A particle in a convex quadrilateral

The vertices are A(0, 0), B(1, 0), C(4, 2) and D(2, 2). Bound the lowest eigenvalue λ of the continuum −∇² with hard walls.

Bounds are rounded outwards (lower ones down, upper ones up), and mean energies are rounded up. Gaps and errors come from the printed bounds.

Each side has a linear function d that vanishes on it, and a point's distance from it is d/|∇d|.

side | function | length | value at (2, 5/4) | length/distance
AB | d₁ = y | 1 | 5/4 | 4/5
BC | d₂ = 3y + 2 − 2x | √13 | 7/4 | 52/7
CD | d₃ = 2 − y | 2 | 3/4 | 8/3
DA | d₄ = x − y | 2√2 | 3/4 | 16/3

The area is S = 3, the perimeter P = 9.4340, and the last column adds up to Q = 16.229. As d₂ + d₃ + 2d₄ = 4, the inradius is R ≤ 4/(√13 + 1 + 2√2) ≤ 0.5381. With j = 2.4048255… the first zero of J₀, the classical inequalities for convex regions give:

name | inequality | bound
Hersch | λ ≥ (π/2R)² | 8.521
Makai | λ ≥ (πP/4S)² | 6.099
Faber–Krahn | λ ≥ πj²/S | 6.056
Pólya–Szegő | λ ≤ j²Q/2S | 15.65
Pólya | λ ≤ (πP/2S)² | 24.40

Next, |∇ψ|² = (1/2)(∂xψ − ∂yψ)² + (1/2)(∂xψ + ∂yψ)². The longest chords in these directions are (4/5)×(1, −1) (between D and (14/5, 6/5)) and 2×(1, 1) (between D and A). On a chord t×v, the squared derivative along v costs at least π²/t², so λ ≥ π²(25/32 + 1/8) ≥ 8.944.

Barta's bound is the infimum of −∇²φ/φ for a positive φ. With φ = d₂ d₃^0.4 d₄^0.7 that ratio is

0.24/d₃² + 0.42/d₄² + 2.4/(d₂d₃) + 7/(d₂d₄) − 0.56/(d₃d₄).

Exact Bernstein coefficients on 19 triangles show it to be at least 7.16. At (2.1, 1.4), where d = (1.4, 2, 0.6, 0.7), it is 7.190. This bound is below Hersch's.

Crouzeix–Raviart elements prove λ₂ ≥ 16.9, so Temple's bound is mean − variance/(16.9 − mean). The trial states are d₁d₂d₃d₄ times a polynomial. The mean energy and variance below belong to the polynomial that is best for Temple, and Rayleigh's upper bound has its own.

degree | terms | mean | variance | Temple | Rayleigh | gap/Rayleigh | time
0 | 1 | 13.67 | 104 | no bound | 13.67 | – | 6 ms
1 | 3 | 13.31 | 77.4 | no bound | 13.27 | – | 5 ms
2 | 6 | 12.31 | 21.98 | 7.52 | 12.13 | 38% | 7 ms
4 | 15 | 12.00 | 8.69 | 10.22 | 11.89 | 14% | 10 ms
6 | 28 | 12.162 | 5.86 | 10.92 | 11.86 | 7.9% | 20 ms
8 | 45 | 12.352 | 5.29 | 11.18 | 11.8480 | 5.6% | 40 ms

Lehmann–Goerisch with 651 quintic finite-element functions gives 11.84488 ≤ λ ≤ 11.84492. Measured from the latter, Temple's error at degree 8 is about 220 times Rayleigh's. At B, with 146.3°, ψ grows as r^1.23, but these polynomials as r².